Casimir bounds for Mn₁₆ as a heptagonal trapezohedron

All 16 sites are Mn²⁺ (s = 5/2). H = Σ J Sᵢ·Sⱼ over 28 bonds (model values, cm⁻¹):
J = 4 on 1–15, 2–16, 3–15, 4–16, 5–15, 6–16, 7–15, 8–16, 9–15, 10–16, 11–15, 12–16, 13–15, 14–16
J = 3 on 1–2, 1–14, 2–3, 3–4, 4–5, 5–6, 6–7, 7–8, 8–9, 9–10, 10–11, 11–12, 12–13, 13–14
Bound E₀, the lowest of its 2.8×10¹² energies, by splitting H into solvable pieces.

Bounds, including those in the coupled state's steps, are rounded outwards (lower ones down, upper ones up). Gaps, the slack and its shares come from the printed numbers.

If H is a sum of pieces, E₀ is at least the sum of their lowest eigenvalues. S(A) sums the spins on the sites A, so S(A)² = Σ s(s+1) + 2Σ Sᵢ·Sⱼ. Two such spins of sizes a and b, coupled to c (written a ⊗ b → c), have S(A)·S(B) = [c(c+1) − a(a+1) − b(b+1)]/2. Images are under the 28 symmetries generated by (2 14)(3 13)(4 12)(5 11)(6 10)(7 9) and (1 2 3 4 5 6 7 8 9 10 11 12 13 14)(15 16).

Minimizing each bond, E₀ ≥ −14×3×(5/2)×(5/2 + 1) − 14×4×(5/2)×(5/2 + 1) = −857.5. That would need S₁₅·S(1,3,5,7,9,11,13) = −7×8.75 = −61.25, below its minimum −46.25.

A star is a site with some of its neighbours. A linear program shares the couplings among stars:
  2.5 S₁₅·S(1,3,5,7,9,11,13) ≥ −2.5×(5/2)×(35/2 + 1) = −115.625; likewise S₁₆·S(2,4,6,8,10,12,14)
  1.5 S₁·S(2,14,15) ≥ −1.5×(5/2)×(15/2 + 1) = −31.875 [14 images]
Pairs in several pieces get their full J: 2×1.5 = 3 on 1–2; 2.5 + 1.5 = 4 on 1–15 (and pairs equivalent by symmetry). So E₀ ≥ −2×115.625 − 14×31.875 = −677.5. Bicliques such as S(1,3)·S(2,15) gain nothing.

Any state's mean energy bounds E₀ from above. A collinear state with 2, 4, 6, 8, 10, 12, 14, 15 down satisfies every bond and gives −14×25 − 14×18.75 = −612.5. In a coupled state Sᵢ acts as gᵢS(A) (projection theorem), with g = 1 at first. Joining A to B adds the energy K times the product S(A)·S(B), where K = Σ J gᵢgⱼ over the bonds between them:
  Align S(1,3,5,7,9,11,13) to 35/2: g = 1/7.
  Align S(2,4,6,8,10,12,14) to 35/2: g = 1/7.
  S(1,3,5,7,9,11,13) with S₁₅, 35/2 ⊗ 5/2 → 15: product (240 − 323.75 − 8.75)/2 = −46.25, K = 7×4×(1/7) = 4, energy −185; g scales by (323.75 − 46.25)/240 = 37/32 and −5/32.
  S(1,3,5,7,9,11,13,15) with S₁₆, 15 ⊗ 5/2 → 35/2: product (323.75 − 240 − 8.75)/2 = 37.5, K = 0, energy 0; g scales by (240 + 37.5)/323.75 = 6/7 and 1/7.
  S(1,3,5,7,9,11,13,15,16) with S(2,4,6,8,10,12,14), 35/2 ⊗ 35/2 → 0: product (0 − 323.75 − 323.75)/2 = −323.75, K = 14×3×(111/784)×(1/7) + 7×4×(1/7)×(1/7) = 557/392, energy < −460.02.
So E₀ ≤ −185 − 460.02 = −645.02, with S = 0.

method | certified E₀ | relative gap to −657.74
28 bonds | ≥ −857.50 | 30%
+ 296 stars | ≥ −677.50 | 3.0%
+ 14 bicliques | ≥ −677.50 | 3.0%
+ mixtures of S(A)², S(B)², S(A)·S(B) on pairs, ≤ 6 connected sites, stars or bicliques (0.1 s) | ≥ −677.50 | 3.0%
SDP, ⟨O†O⟩ ≥ 0 for O linear in the spins (10 moments, <0.1 s) | ≥ −857.51 | 30%
SDP, O quadratic (329 moments, 0.7 s) | ≥ −658.25 | 0.078%
collinear | ≤ −612.50 | 6.9%
coupled | ≤ −645.02 | 1.9%
matrix-product state (80 multiplets kept, S = 0, 8 s) | ≤ −657.74 | 0

Uncertified ⟨Sᵢ·Sⱼ⟩, averaged over images, in the matrix-product state (coupled state in brackets): −6.99 (−6.55) on 1–2, −6.50 (−6.61) on 1–15. The last split's slack, −657.74 + 677.5 = 19.76, divides among its pieces by how far their means in that state (from unrounded correlations) exceed their minima:
piece | mean | minimum | share with images
1.5 S₁·S(2,14,15) | −30.724 | −31.875 | 82%
2.5 S₁₅·S(1,3,5,7,9,11,13) | −113.8 | −115.625 | 18%